Weighted cluster bounds for the t–Jz model on the simple hexagonal lattice at n = 1/4

Spin-½ electrons move on an infinite three-dimensional lattice, and the operators c are projected so that no site is doubly occupied. The bond vectors, in the lattice basis, are of two types:
  α: (1,0,0), (0,1,0), (1,1,0), with t = 1, Jz = 0.5
  β (between layers): (0,0,1), with t = 0.5, Jz = 0.12
Each site has eight bonds.

  H = Σ_bonds [−t T_ij + Jz(Sᶻ_i Sᶻ_j − (1/4) n_i n_j)],

with T_ij = Σ_σ (c†_iσ c_jσ + h.c.), n_i = n_i↑ + n_i↓ and S_i the spin at i. There are n = 1/4 electrons per site, with any magnetization, and e is the ground-state energy per site. How well do clusters of 2 to 10 sites bound e from below?

Bounds are rounded outwards (lower ones down, upper ones up), and a tiny safety margin can shift even round values. Unless stated otherwise, gaps and percentages come from the printed numbers.

Single bonds. Sharing each site's terms equally among its bonds writes H − μ Σ n_i, with μ = −8, as a sum of two-site operators h.
  α, 3 per cell: h = −T_12 + 0.5 Sᶻ_1 Sᶻ_2 − 0.125 n_1 n_2 + (n_1 + n_2). With N = 0 to 2 electrons the lowest levels are 0, 0 and 1.75.
  β, 1 per cell: h = −0.5 T_12 + 0.12 Sᶻ_1 Sᶻ_2 − 0.03 n_1 n_2 + (n_1 + n_2). The levels are 0, 0.5 and 1.94.
A cell has ⟨Σ n_i⟩ = 0.25, so e ≥ 3 × (0) + 0 − 8 × 0.25 = −2.0000.

Upper bounds come from trial states. Uncorrelated sites, filled at random, have energy −81/3200. A Fermi sea with one fixed spin direction on each site (a net spin of 0.12 per site) gives e ≤ −0.9497. Separate rods holding 7/12 of the bonds, in matrix-product states of bond dimension 50, give e ≤ −0.9247. A gap is the distance from a lower bound to −0.9497, relative to the energy −81/3200 + 0.9497 ≈ 0.9244 gained over the uncorrelated sites.

Anderson's clusters. Averaging a ground state over the lattice's symmetries keeps its energy and gives equivalent terms equal means. So if a cluster operator h has the same total coefficient, for each type of term, as one cell of H − μ Σ n_i, then e − 0.25μ = ⟨h⟩, which is at least the lowest level λ of h over all sectors of particle number and Sᶻ. Each bound has its own best μ, and a cluster's means refer to a mixture of the lowest states of h with the right density. The table gives the lower bound on e when each total is shared equally, and when the shares are optimized. Sites are named by position, so 100 is the site at (1,0,0).
row | sites | shape | bonds | largest sector | equal weights | optimized | gap | seconds
(a) | 000 001 010 | path | 1α 1β | 6 | −2.2811 | −1.7501 | 87% | <0.1
(b) | 000 001 010 110 | triangle, one dangling site | 3α 1β | 12 | −2.0420 | −1.7501 | 87% | 0.1
(c) | 000 001 010 100 110 | two triangles, one dangling site | 5α 1β | 30 | −1.7624 | −1.6236 | 73% | 0.2
(d) | 001 010 011 021 111 121 | three triangles, one dangling site | 7α 1β | 90 | −1.6818 | −1.5583 | 66% | 0.3
(e) | 001 011 101 110 111 121 211 | four triangles, one dangling site | 9α 1β | 210 | −1.6630 | −1.5350 | 63% | 0.7
(f) | 001 011 101 110 111 121 211 221 | six triangles, one dangling site | 12α 1β | 560 | −1.6371 | −1.5290 | 63% | 1
(g) | 001 011 021 101 110 111 121 211 221 | seven triangles, one dangling site | 14α 1β | 1680 | −1.5716 | −1.4604 | 55% | 5
(h) | 001 011 101 110 111 112 121 211 221 | six triangles, two dangling sites | 12α 2β | 1680 | −1.6103 | −1.4667 | 56% | 4
(i) | 001 011 021 101 110 111 121 211 221 231 | eight triangles, one dangling site | 16α 1β | 4200 | −1.5322 | −1.4176 | 51% | 15
(j) | 001 011 021 101 110 111 112 121 211 221 | seven triangles, two dangling sites | 14α 2β | 4200 | −1.5630 | −1.4001 | 49% | 15
Optimized, (f) with 8 sites beats every equal-weight row. At equal size, optimized (j) beats (i) despite having fewer bonds.

Number the sites as listed, from 1. Row (a) has bonds α 13, β 12. Its optimized weights, at μ = −7, round to
  h = −3 T_13 − 0.5 T_12 + 1.5 Sᶻ_1 Sᶻ_3 + 0.12 Sᶻ_1 Sᶻ_2 − 0.375 n_1 n_3 − 0.03 n_1 n_2 + 3.5 n_1 + 0.5 n_2 + 3 n_3.
With 0, 1, 2, … electrons the lowest levels are about 0.000, 0.000, 0.69, 6.19. The proved minimum gives e ≥ −0.0001 − 7 × 0.25 = −1.7501.

Row (c) has bonds α 13 14 15 35 45, β 12. Its optimized weights, at μ = −4.19, round to
  h = −2.52(T_13 + T_14)/2 − 0.76 T_15 + 0.28(T_35 + T_45)/2 − 0.5 T_12 + (Sᶻ_1 Sᶻ_3 + Sᶻ_1 Sᶻ_4)/2 + 0.32 Sᶻ_1 Sᶻ_5 + 0.18(Sᶻ_3 Sᶻ_5 + Sᶻ_4 Sᶻ_5)/2 + 0.12 Sᶻ_1 Sᶻ_2 − 1.75(n_1 n_3 + n_1 n_4)/2 − 0.145 n_1 n_5 + 1.52(n_3 n_5 + n_4 n_5)/2 − 0.03 n_1 n_2 + 2.93 n_1 + 0.14 n_2 + 1.19(n_3 + n_4)/2 − 0.07 n_5.
The levels are about 0.00, −0.576, −0.576, −0.13, 0.82, 3.47. The proved minimum gives e ≥ −0.5763 − 4.19 × 0.25 = −1.6238. A separate certificate, not shown, has less rounded coefficients, and its own minimum over all particle numbers gives −1.6236.

Row (d) has bonds α 13 15 34 35 36 46 56, β 23. Its optimized weights, at μ = −4.51, round to
  h = −1.96(T_13 + T_34)/2 + 0.59(T_15 + T_46)/2 − 1.64(T_35 + T_36)/2 + 0.01 T_56 − 0.5 T_23 + 0.75(Sᶻ_1 Sᶻ_3 + Sᶻ_3 Sᶻ_4)/2 − 0.01(Sᶻ_1 Sᶻ_5 + Sᶻ_4 Sᶻ_6)/2 + 0.6(Sᶻ_3 Sᶻ_5 + Sᶻ_3 Sᶻ_6)/2 + 0.16 Sᶻ_5 Sᶻ_6 + 0.12 Sᶻ_2 Sᶻ_3 − 1.41(n_1 n_3 + n_3 n_4)/2 + 1.64(n_1 n_5 + n_4 n_6)/2 − 0.79(n_3 n_5 + n_3 n_6)/2 + 0.185 n_5 n_6 − 0.03 n_2 n_3 + 0.73(n_1 + n_4)/2 + 0.27 n_2 + 3.17 n_3 + 0.34(n_5 + n_6)/2.
The levels are about 0.00, −0.431, −0.432, −0.32, 0.07, 1.25, 3.77. The proved minimum gives e ≥ −0.4319 − 4.51 × 0.25 = −1.5594. A separate certificate with less rounded coefficients gives −1.5583.

Row (h) has bonds α 12 13 15 25 27 35 38 57 58 59 79 89, β 45 56. In its certificate, at μ = −2.47, h is the sum over rows of the coefficient times the average of the operators.
operators | equal share | mean at equal shares (uncertified) | optimized coefficient, rounded
T_ij on α bonds, total −3:
  T_12, T_13, T_27, T_38, T_79, T_89 | 1/2 | 0.46 | 0.39
  T_15, T_25, T_35, T_57, T_58, T_59 | 1/2 | 0.49 | −3.39
Sᶻ_i Sᶻ_j on α bonds, total 1.5:
  Sᶻ_1 Sᶻ_2, Sᶻ_1 Sᶻ_3, Sᶻ_2 Sᶻ_7, Sᶻ_3 Sᶻ_8, Sᶻ_7 Sᶻ_9, Sᶻ_8 Sᶻ_9 | 1/2 | −0.01 | 0.79
  Sᶻ_1 Sᶻ_5, Sᶻ_2 Sᶻ_5, Sᶻ_3 Sᶻ_5, Sᶻ_5 Sᶻ_7, Sᶻ_5 Sᶻ_8, Sᶻ_5 Sᶻ_9 | 1/2 | −0.02 | 0.71
n_i n_j on α bonds, total −0.375:
  n_1 n_2, n_1 n_3, n_2 n_7, n_3 n_8, n_7 n_9, n_8 n_9 | 1/2 | 0.05 | 1.1
  n_1 n_5, n_2 n_5, n_3 n_5, n_5 n_7, n_5 n_8, n_5 n_9 | 1/2 | 0.09 | −1.475
n_i, total 2.47:
  n_1, n_2, n_3, n_7, n_8, n_9 | 2/3 | 0.28 | 0.01
  n_4, n_6 | 2/9 | 0.06 | −0.04
  n_5 | 1/9 | 0.44 | 2.5
The terms that leave no choice add −0.5(T_45 + T_56)/2 + 0.12(Sᶻ_4 Sᶻ_5 + Sᶻ_5 Sᶻ_6)/2 − 0.03(n_4 n_5 + n_5 n_6)/2.
The levels are about 0.00, −0.55, −0.849, −0.850, −0.842, −0.80, −0.70, −0.47, −0.17, 1.84. The proved minimum gives e ≥ −0.8497 − 2.47 × 0.25 = −1.4672. A separate certificate with less rounded coefficients gives −1.4667. Equal weights let ⟨n_5⟩ exceed ⟨n_4⟩ by 0.38, and the optimum brings both to about 0.25.

Reweighting (h) gains 0.1436, or 22% of its gap at equal weights. By the unrounded bounds of separate runs, reweighting only n_i gives 85% of that gain, only n_i n_j gives 21%, only Sᶻ_i Sᶻ_j gives 10% and only T_ij gives 2%. Reweighting all but n_i gives 22%, all but n_i n_j gives over 99%, all but Sᶻ_i Sᶻ_j gives over 99% and all but T_ij gives 98%.

The gap 0.5170 of (h) splits among the terms of H by the difference of their uncertified means:
term | coefficient per site | mean in the bound | in the best trial state | part of the gap
T_ij on α bonds | −3 | 0.4290 | 0.2982 | 0.3924
T_ij on β bonds | −0.5 | 0.3024 | 0.0766 | 0.1129
Sᶻ_i Sᶻ_j on α bonds | 1.5 | −0.0088 | 0.0000 | 0.0132
Three smaller terms, not listed, make up −0.0016. These approximate parts add up to 0.5169.

Result: −1.4001 ≤ e ≤ −0.9497, a gap of 49%. The lower bound comes from row (j), by a separate certificate that is not shown.